A Lovász matrix for seven Pauli strings on five qubits

Each site has a spin ½ with Pauli matrices X, Y, Z, and a string is a product of these. Enclose the lowest eigenvalue E₀ of
  (a) H = Y₃ − Y₁X₂ − X₁Z₄ − X₂X₄ + Z₁Z₃X₄ − Z₁X₃X₅ − Y₁X₃Y₅
  (b) H = Y₃ − 2Y₁X₂ + 2X₁Z₄ + X₂X₄ + 2Z₁Z₃X₄ + 3Z₁X₃X₅ − 2Y₁X₃Y₅

Bounds are rounded outwards (lower ones down, upper ones up). Percentages come from the rounded numbers as printed.

(a) These terms anticommute:
  Y₃ with Z₁Z₃X₄, Z₁X₃X₅, Y₁X₃Y₅
  Y₁X₂ with X₁Z₄, Z₁Z₃X₄, Z₁X₃X₅
  X₁Z₄ with X₂X₄, Z₁X₃X₅, Y₁X₃Y₅
  Z₁Z₃X₄ with Z₁X₃X₅
On any set of mutually anticommuting strings P, Σ⟨P⟩² ≤ 1, because the operator Σ⟨P⟩P has the mean Σ⟨P⟩² and squares to that same number. These inequalities can be added with weights. The weighted sets
  3 × {X₁Z₄, X₂X₄}
  3 × {Y₁X₂, Z₁Z₃X₄, Z₁X₃X₅}
  1 × {Y₁X₂, X₁Z₄, Z₁X₃X₅}
  1 × {Y₃, Z₁Z₃X₄, Z₁X₃X₅}
  3 × {Y₃, Y₁X₃Y₅}
add up to 4⟨Y₃⟩² + 4⟨Y₁X₂⟩² + 4⟨X₁Z₄⟩² + 3⟨X₂X₄⟩² + 4⟨Z₁Z₃X₄⟩² + 5⟨Z₁X₃X₅⟩² + 3⟨Y₁X₃Y₅⟩² ≤ 11. By Cauchy–Schwarz, with each squared coupling divided by its coefficient in that sum,
  ⟨H⟩² ≤ 11·(1/4 + 1/4 + 1/4 + 1/3 + 1/4 + 1/5 + 1/3) = 308/15,
so E₀ ≥ −4.5314.

The strings Z₁Z₃X₄, Y₃, Y₁X₃Y₅, X₁Z₄, Y₁X₂ form an odd cycle in which only neighbours anticommute, so such sets need not be optimal. Write H = Σ hₖPₖ, in the order of H's terms. For a real symmetric N ⪰ 0, the operator Σ NₖₗPₖPₗ is a sum of squares, and the entries of anticommuting pairs drop out of it. With Nₖₗ = −5hₖhₗ for commuting pairs, take N =
  [8, 5, 5, 5, 1, 1, −6]
  [5, 10, 0, −5, −5, 6, −5]
  [5, 0, 6, 6, 5, −3, 0]
  [5, −5, 6, 15, 5, −5, −5]
  [1, −5, 5, 5, 8, −6, 5]
  [1, 6, −3, −5, −6, 6, −5]
  [−6, −5, 0, −5, 5, −5, 13]
It is positive semidefinite, since
  xᵀNx = (1/6)(5x₁ + 6x₃ + 6x₄ + 5x₅ − 3x₆)² + (1/9)(−5x₂ + 9x₄ − 2x₆ − 5x₇)² + (1/138)(23x₁ + 30x₂ − 19x₅ + 21x₆ − 36x₇)² + (1/644)(−20x₂ + 28x₅ − 14x₆ + x₇)² + (1/315)(5x₂ − 7x₆ + 5x₇)² + (1/12)(−2x₆ + 3x₇)² + (1/15)x₆².
All cross terms cancel in 5H² + Σ NₖₗPₖPₗ = 5·7 + 66. So H² ≤ 101/5 and E₀ ≥ −4.4945.

For an upper bound, start from the uniform mixture with X₂X₄ = Z₁X₃X₅ = Y₁X₃Y₅ = 1. With c = cos θ and s = sin θ, U = exp(iθG/2) has U†PU = cP + i·sPG if P anticommutes with G. Apply U in turn for
  G = Y₃X₄X₅, c₁ = 21/29, s₁ = −20/29
  G = X₁X₂X₃X₅, c₂ = 21/29, s₂ = 20/29
  G = Y₁Z₃Y₅, c₃ = 12/13, s₃ = 5/13
  G = X₁X₂Y₄, c₄ = 24/25, s₄ = 7/25
Only products of the fixed strings have nonzero means in the starting state, so ⟨Y₃⟩ = −s₃ = −5/13, ⟨Y₁X₂⟩ = c₁s₂c₄ = 2016/4205, ⟨X₁Z₄⟩ = s₄ = 7/25, ⟨X₂X₄⟩ = c₄ = 24/25, ⟨Z₁Z₃X₄⟩ = s₁c₃ = −240/377, ⟨Z₁X₃X₅⟩ = c₁c₂c₃c₄ = 127008/273325, ⟨Y₁X₃Y₅⟩ = c₃c₄ = 288/325. This gives ⟨H⟩ = −5/13 − 2016/4205 − 7/25 − 24/25 − 240/377 − 127008/273325 − 288/325 ≤ −4.0914.

Hence −4.4945 ≤ E₀ ≤ −4.0914, a gap of 9.9% of the trial energy's depth below the spectrum's mean (at 0). Numerically (uncertified) E₀ ≈ −4.1846, so the lower bound has 77% of the slack.

(b) The weighted sets
  2 × {X₁Z₄, X₂X₄}
  4 × {Y₁X₂, Z₁Z₃X₄, Z₁X₃X₅}
  2 × {Y₁X₂, X₁Z₄, Z₁X₃X₅}
  2 × {Y₃, Z₁Z₃X₄, Z₁X₃X₅}
  1 × {Y₃, Y₁X₃Y₅}
  3 × {X₁Z₄, Y₁X₃Y₅}
add up to 3⟨Y₃⟩² + 6⟨Y₁X₂⟩² + 7⟨X₁Z₄⟩² + 2⟨X₂X₄⟩² + 6⟨Z₁Z₃X₄⟩² + 8⟨Z₁X₃X₅⟩² + 4⟨Y₁X₃Y₅⟩² ≤ 14. By Cauchy–Schwarz,
  ⟨H⟩² ≤ 14·(1/3 + 4/6 + 4/7 + 1/2 + 4/6 + 9/8 + 4/4) = 817/12,
so E₀ ≥ −8.2513.

With Nₖₗ = −4hₖhₗ for commuting pairs, take N =
  [10, 8, −8, −4, 4, −4, −8]
  [8, 17, 2, 8, −8, −19, −16]
  [−8, 2, 16, 8, −16, −12, −8]
  [−4, 8, 8, 24, −8, −12, 8]
  [4, −8, −16, −8, 19, 19, 16]
  [−4, −19, −12, −12, 19, 29, 24]
  [−8, −16, −8, 8, 16, 24, 38]
It is positive semidefinite, since
  xᵀNx = (2/5)(5x₁ + 4x₂ − 4x₃ − 2x₄ + 2x₅ − 2x₆ − 4x₇)² + (1/60)(21x₂ + 24x₃ + 12x₄ − 32x₅ − 38x₆ − 36x₇)² + (1/3)(x₅ + x₆)² + (1/12)(−5x₂ − 12x₄ + 6x₆ − 4x₇)² + (1/2)(x₂ + 4x₄ + 4x₇)² + (2/3)(x₂ − x₇)².
All cross terms cancel in 4H² + Σ NₖₗPₖPₗ = 4·27 + 153. So H² ≤ 261/4 and E₀ ≥ −3√29/2 ≥ −8.0778.

For an upper bound, start from the uniform mixture with X₂X₄ = Z₁X₃X₅ = −1, Y₁X₃Y₅ = 1. Apply U in turn for
  G = Y₃X₄X₅, c₁ = 4/5, s₁ = 3/5
  G = X₁X₂X₃X₅, c₂ = 4/5, s₂ = −3/5
  G = X₁X₂Y₄, c₃ = 24/25, s₃ = 7/25
Then ⟨Y₃⟩ = 0, ⟨Y₁X₂⟩ = −c₁s₂c₃ = 288/625, ⟨X₁Z₄⟩ = −s₃ = −7/25, ⟨X₂X₄⟩ = −c₃ = −24/25, ⟨Z₁Z₃X₄⟩ = −s₁ = −3/5, ⟨Z₁X₃X₅⟩ = −c₁c₂c₃ = −384/625, ⟨Y₁X₃Y₅⟩ = c₃ = 24/25. This gives ⟨H⟩ = −2·(288/625) + 2·(−7/25) − 24/25 + 2·(−3/5) + 3·(−384/625) − 2·(24/25) = −7.4048.

Hence −8.0778 ≤ E₀ ≤ −7.4048, a gap of 9.1% of the trial energy's depth below the spectrum's mean (at 0). Numerically E₀ ≈ −7.6249, so the lower bound has 67% of the slack.